From DQ towards DQG, one inequality at a time: HPNH⁺, (5e, 5o)

The model geometry is planar Cs, with these bond lengths in Å: P–N 1.53; N–H1 1.03; P–H2 1.46. Angles: H1–N–P 152°, H2–P–N 100°. Dihedral: H1–N–P–H2 180°. H is the Coulomb Hamiltonian of 5 electrons in the 5 natural orbitals of a ²A′ CASSCF/cc-pVDZ solution, with 9 inner orbitals (8 a′, 1 a″) kept full. This finite model is defined by its integrals in double precision, and its lower bounds say nothing about the continuum.

Orbitals (Cs labels; main atomic weights; outer means beyond the valence shells):
1 (a′): in-plane π(P–N); P 3p 42%, N 2p 29%
2 (a″): π(P–N); N 2p 65%, P 3p 34%
3 (a′): in-plane π*(P–N); N 2p 60%, P 3p 19%
4 (a″): π*(P–N); P 3p 62%, N 2p 35%
5 (a′): partly outer

The determinant Φ with occupations |22100⟩ and unpaired spins up lies at −395.9797 hartree. E is H's lowest doublet eigenvalue, in millihartree (mEh) from there, and −E will be called the correlation energy. Starting from the DQ lower bound, how much does each short violated inequality of type G buy?

Energy bounds are rounded outwards (lower ones down, upper ones up). The gaps and percentages that follow come from the printed numbers.

⟨H⟩ is linear in the one- and two-electron density matrices (the moments), so its minimum under conditions that every state obeys is a lower bound, here certified in interval arithmetic. The minimizing moments are called the optimum. With annihilators a, occupations n = a†a and their total N, ⟨B†B⟩ ≥ 0 for any linear combination B of monomials aa (D), a†a† (Q) or a†a (G). With S_z = S = 1/2, the sum rules are ⟨X(N↑ − 3)⟩ = ⟨X(N↓ − 2)⟩ = ⟨XS₊⟩ = 0 for X = 1 or a†a.

Full CI (39 ²A′ functions) gives a state Ψ with the leading weights |22100⟩ 0.928, |20120⟩ 0.027, |11210⟩ 0.021, |12101⟩ 0.011, |21011⟩ 0.0035, |02102⟩ 0.0026 and occupations 1.956, 1.914, 1.017, 0.088, 0.025. Ψ proves E ≤ −73.49 and is numerically exact, so a lower bound's gap to that is its own slack. DQ gives E ≥ −244.8, a gap of 233% of the correlation energy, and DQG gives E ≥ −78.21 (6.4%, in 0.1 s). Each step below finds a few monomials that expose a violation in the last optimum, imposes the condition on all their combinations (a small block of its matrix), and minimizes again. Progress is given as a share of the way from DQ to DQG. Moments are uncertified, and those of the DQ optimum include the occupations 1.784, 1.685, 1.056, 0.314, 0.162.

Step 1. The optimum violates G on orbitals 1 [in-plane π(P–N)], 2 [π(P–N)], 3 [in-plane π*(P–N)], 4 [π*(P–N)] and 5 [partly outer]. Take B₁ = a†₄↓a₂↓, B₂ = a†₁↓a₃↓ and B₃ = a†₃↑a₅↑.
rounded mean of | Ψ | DQ
B₁†B₁ = n₂↓(1−n₄↓) = n₂↓ − n₂↓n₄↓ | 0.958 | 0.813
B₂†B₂ = (1−n₁↓)n₃↓ = n₃↓ − n₁↓n₃↓ | 0.028 | 0.150
B₃†B₃ = (1−n₃↑)n₅↑ = n₅↑ − n₃↑n₅↑ | 0.012 | 0.110
B₁†B₂ = a†₂↓a₄↓a†₁↓a₃↓ = a†₁↓a†₂↓a₄↓a₃↓ | 0.074 | 0.304
B₁†B₃ = a†₂↓a₄↓a†₃↑a₅↑ = a†₂↓a†₃↑a₅↑a₄↓ | 0.049 | 0.268
B₂†B₃ = a†₃↓a₁↓a†₃↑a₅↑ = −a†₃↑a†₃↓a₅↑a₁↓ | 0.008 | −0.082
For B = B₁ − B₂ − B₃, the last column gives ⟨B†B⟩ = 0.813 + 0.150 + 0.110 − 2×0.304 − 2×0.268 − 2×0.082 = −0.235, against 0.768 in Ψ. Then E ≥ −238.0, up by 6.8, and 4.1% of the way.

Step 2. The optimum violates G on orbitals 2 [π(P–N)], 3 [in-plane π*(P–N)], 4 [π*(P–N)] and 5 [partly outer]. Take B₁ = a†₄↑a₂↑, B₂ = a†₂↓a₄↓ and B₃ = a†₃↑a₅↑.
rounded mean of | Ψ | after step 1
B₁†B₁ = n₂↑(1−n₄↑) = n₂↑ − n₂↑n₄↑ | 0.951 | 0.811
B₂†B₂ = (1−n₂↓)n₄↓ = n₄↓ − n₂↓n₄↓ | 0.038 | 0.124
B₃†B₃ = (1−n₃↑)n₅↑ = n₅↑ − n₃↑n₅↑ | 0.012 | 0.122
B₁†B₂ = a†₂↑a₄↑a†₂↓a₄↓ = a†₂↑a†₂↓a₄↓a₄↑ | −0.163 | −0.320
B₁†B₃ = a†₂↑a₄↑a†₃↑a₅↑ = a†₂↑a†₃↑a₅↑a₄↑ | 0.037 | 0.280
B₂†B₃ = a†₄↓a₂↓a†₃↑a₅↑ = −a†₃↑a†₄↓a₅↑a₂↓ | −0.013 | 0.047
For B = B₁ + B₂ − B₃, the last column gives ⟨B†B⟩ = 0.811 + 0.124 + 0.122 − 2×0.320 − 2×0.280 − 2×0.047 = −0.237, against 0.627 in Ψ. Then E ≥ −228.4, up by 9.6, and 9.8% of the way.

Step 3. The optimum violates G on orbitals 1 [in-plane π(P–N)], 2 [π(P–N)], 3 [in-plane π*(P–N)] and 4 [π*(P–N)]. Take B₁ = a†₄↓a₂↓, B₂ = a†₃↓a₁↓ and B₃ = a†₂↑a₄↑.
rounded mean of | Ψ | after step 2
B₁†B₁ = n₂↓(1−n₄↓) = n₂↓ − n₂↓n₄↓ | 0.958 | 0.802
B₂†B₂ = n₁↓(1−n₃↓) = n₁↓ − n₁↓n₃↓ | 0.962 | 0.736
B₃†B₃ = (1−n₂↑)n₄↑ = n₄↑ − n₂↑n₄↑ | 0.045 | 0.122
B₁†B₂ = a†₂↓a₄↓a†₃↓a₁↓ = −a†₂↓a†₃↓a₄↓a₁↓ | −0.023 | 0.032
B₁†B₃ = a†₂↓a₄↓a†₂↑a₄↑ = a†₂↑a†₂↓a₄↓a₄↑ | −0.163 | −0.262
B₂†B₃ = a†₁↓a₃↓a†₂↑a₄↑ = a†₁↓a†₂↑a₄↑a₃↓ | 0.113 | 0.332
For B = B₁ − B₂ + 2B₃, the last column gives ⟨B†B⟩ = 0.802 + 0.736 + 4×0.122 − 2×0.032 − 4×0.262 − 4×0.332 = −0.414, against 1.042 in Ψ. Then E ≥ −221.7, up by 6.7, and 14% of the way.

Step 4. The optimum violates G on orbitals 1 [in-plane π(P–N)], 2 [π(P–N)], 3 [in-plane π*(P–N)] and 4 [π*(P–N)]. Take B₁ = a†₁↑a₄↓ and B₂ = a†₃↑a₂↓.
rounded mean of | Ψ | after step 3
B₁†B₁ = (1−n₁↑)n₄↓ = n₄↓ − n₁↑n₄↓ | 0.002 | 0.027
B₂†B₂ = n₂↓(1−n₃↑) = n₂↓ − n₂↓n₃↑ | 0.009 | 0.010
B₁†B₂ = a†₄↓a₁↑a†₃↑a₂↓ = −a†₃↑a†₄↓a₂↓a₁↑ | −0.001 | −0.072
In the last column the cross term's size exceeds the Cauchy–Schwarz limit √(0.027×0.010) = 0.016. For B = B₁ + B₂, ⟨B†B⟩ = 0.027 + 0.010 − 2×0.072 = −0.107, against 0.009 in Ψ. Then E ≥ −219.1, up by 2.6, and 15% of the way.

Step 5. The optimum violates G on orbitals 1 [in-plane π(P–N)], 2 [π(P–N)], 3 [in-plane π*(P–N)] and 4 [π*(P–N)]. Take B₁ = a†₄↓a₂↓, B₂ = a†₁↓a₃↓ and B₃ = a†₂↑a₄↑.
rounded mean of | Ψ | after step 4
B₁†B₁ = n₂↓(1−n₄↓) = n₂↓ − n₂↓n₄↓ | 0.958 | 0.795
B₂†B₂ = (1−n₁↓)n₃↓ = n₃↓ − n₁↓n₃↓ | 0.028 | 0.186
B₃†B₃ = (1−n₂↑)n₄↑ = n₄↑ − n₂↑n₄↑ | 0.045 | 0.136
B₁†B₂ = a†₂↓a₄↓a†₁↓a₃↓ = a†₁↓a†₂↓a₄↓a₃↓ | 0.074 | 0.249
B₁†B₃ = a†₂↓a₄↓a†₂↑a₄↑ = a†₂↑a†₂↓a₄↓a₄↑ | −0.163 | −0.257
B₂†B₃ = a†₃↓a₁↓a†₂↑a₄↑ = −a†₂↑a†₃↓a₄↑a₁↓ | −0.016 | 0.100
For B = B₁ − 2B₂ + 2B₃, the last column gives ⟨B†B⟩ = 0.795 + 4×0.186 + 4×0.136 − 4×0.249 − 4×0.257 − 8×0.100 = −0.741, against 0.430 in Ψ. Then E ≥ −215.5, up by 3.6, and 18% of the way.

Step 6. The optimum violates G on orbitals 2 [π(P–N)], 3 [in-plane π*(P–N)], 4 [π*(P–N)] and 5 [partly outer]. Take B₁ = a†₄↑a₃↓ and B₂ = a†₂↑a₅↓.
rounded mean of | Ψ | after step 5
B₁†B₁ = n₃↓(1−n₄↑) = n₃↓ − n₃↓n₄↑ | 0.014 | 0.104
B₂†B₂ = (1−n₂↑)n₅↓ = n₅↓ − n₂↑n₅↓ | 0.001 | 0.031
B₁†B₂ = a†₃↓a₄↑a†₂↑a₅↓ = −a†₂↑a†₃↓a₅↓a₄↑ | −0.002 | −0.091
In the last column the cross term's size exceeds the Cauchy–Schwarz limit √(0.104×0.031) = 0.057. For B = B₁ + B₂, ⟨B†B⟩ = 0.104 + 0.031 − 2×0.091 = −0.047, against 0.011 in Ψ. Then E ≥ −214.7, up by 0.8, and 18% of the way.

Step 7. The optimum violates G on orbitals 1 [in-plane π(P–N)], 2 [π(P–N)], 3 [in-plane π*(P–N)] and 4 [π*(P–N)]. Take B₁ = a†₃↓a₁↓, B₂ = a†₂↑a₄↑ and B₃ = a†₂↓a₄↓.
rounded mean of | Ψ | after step 6
B₁†B₁ = n₁↓(1−n₃↓) = n₁↓ − n₁↓n₃↓ | 0.962 | 0.715
B₂†B₂ = (1−n₂↑)n₄↑ = n₄↑ − n₂↑n₄↑ | 0.045 | 0.147
B₃†B₃ = (1−n₂↓)n₄↓ = n₄↓ − n₂↓n₄↓ | 0.038 | 0.111
B₁†B₂ = a†₁↓a₃↓a†₂↑a₄↑ = a†₁↓a†₂↑a₄↑a₃↓ | 0.113 | 0.224
B₁†B₃ = a†₁↓a₃↓a†₂↓a₄↓ = a†₁↓a†₂↓a₄↓a₃↓ | 0.074 | 0.205
B₂†B₃ = a†₄↑a₂↑a†₂↓a₄↓ = −a†₂↓a†₄↑a₄↓a₂↑ | 0.011 | −0.037
For B = B₁ − 2B₂ − 2B₃, the last column gives ⟨B†B⟩ = 0.715 + 4×0.147 + 4×0.111 − 4×0.224 − 4×0.205 − 8×0.037 = −0.265, against 0.634 in Ψ. Then E ≥ −214.0, up by 0.7, and 18% of the way.

Step 8. The optimum violates G on orbitals 1 [in-plane π(P–N)], 2 [π(P–N)], 3 [in-plane π*(P–N)] and 4 [π*(P–N)]. Take B₁ = a†₄↑a₂↑, B₂ = a†₁↓a₃↓ and B₃ = a†₂↓a₄↓.
rounded mean of | Ψ | after step 7
B₁†B₁ = n₂↑(1−n₄↑) = n₂↑ − n₂↑n₄↑ | 0.951 | 0.762
B₂†B₂ = (1−n₁↓)n₃↓ = n₃↓ − n₁↓n₃↓ | 0.028 | 0.181
B₃†B₃ = (1−n₂↓)n₄↓ = n₄↓ − n₂↓n₄↓ | 0.038 | 0.118
B₁†B₂ = a†₂↑a₄↑a†₁↓a₃↓ = a†₁↓a†₂↑a₄↑a₃↓ | 0.113 | 0.210
B₁†B₃ = a†₂↑a₄↑a†₂↓a₄↓ = a†₂↑a†₂↓a₄↓a₄↑ | −0.163 | −0.251
B₂†B₃ = a†₃↓a₁↓a†₂↓a₄↓ = −a†₂↓a†₃↓a₄↓a₁↓ | −0.023 | 0.053
For B = B₁ − B₂ + 2B₃, the last column gives ⟨B†B⟩ = 0.762 + 0.181 + 4×0.118 − 2×0.210 − 4×0.251 − 4×0.053 = −0.221, against 0.345 in Ψ. Then E ≥ −212.2, up by 1.8, and 20% of the way.

Step 9. The optimum violates G on orbitals 4 [π*(P–N)] and 5 [partly outer]. For B = a†₄↑a₅↓, B†B = (1−n₄↑)n₅↓ = n₅↓ − n₄↑n₅↓ has the mean 0.005 in Ψ, but −0.019 in that optimum. Then E ≥ −211.6, up by 0.6, and 20% of the way.

Step 10. The optimum violates G on orbitals 4 [π*(P–N)] and 5 [partly outer]. Take B₁ = a†₄↑a₅↓ and B₂ = a†₅↑a₄↓.
rounded mean of | Ψ | after step 9
B₁†B₁ = (1−n₄↑)n₅↓ = n₅↓ − n₄↑n₅↓ | 0.005 | 0.000
B₂†B₂ = n₄↓(1−n₅↑) = n₄↓ − n₄↓n₅↑ | 0.035 | −0.002
B₁†B₂ = a†₅↓a₄↑a†₅↑a₄↓ = −a†₅↑a†₅↓a₄↓a₄↑ | −0.003 | −0.019
The last column's −0.002 for B₂ is already impossible, and the cross term makes it worse. For B = B₁ + B₂, ⟨B†B⟩ = 0.000 − 0.002 − 2×0.019 = −0.040, against 0.034 in Ψ. Then E ≥ −211.2, up by 0.4, and 20% of the way.

Some later steps, taken in the same way:
step | type | the block's lowest eigenvalue | E ≥ | of the way | gap over −E
15 | G | −0.018 | −209.2 | 21% | 185%
20 | G | −0.013 | −207.9 | 22% | 183%
30 | G | −0.0075 | −206.5 | 23% | 181%
40 | G | −0.0037 | −205.0 | 24% | 179%

At step 10, withdrawing the block of step 1, 2, 3, 4, 5, 6, 7, 8, 9 or 10 would cost 3.3, 4.0, 0.8, 3.2, 6.4, 0.6, 2.1, 2.2, under 0.1 or 0.4 mEh. After step 40, the whole matrix still has an eigenvalue of −0.45 in G.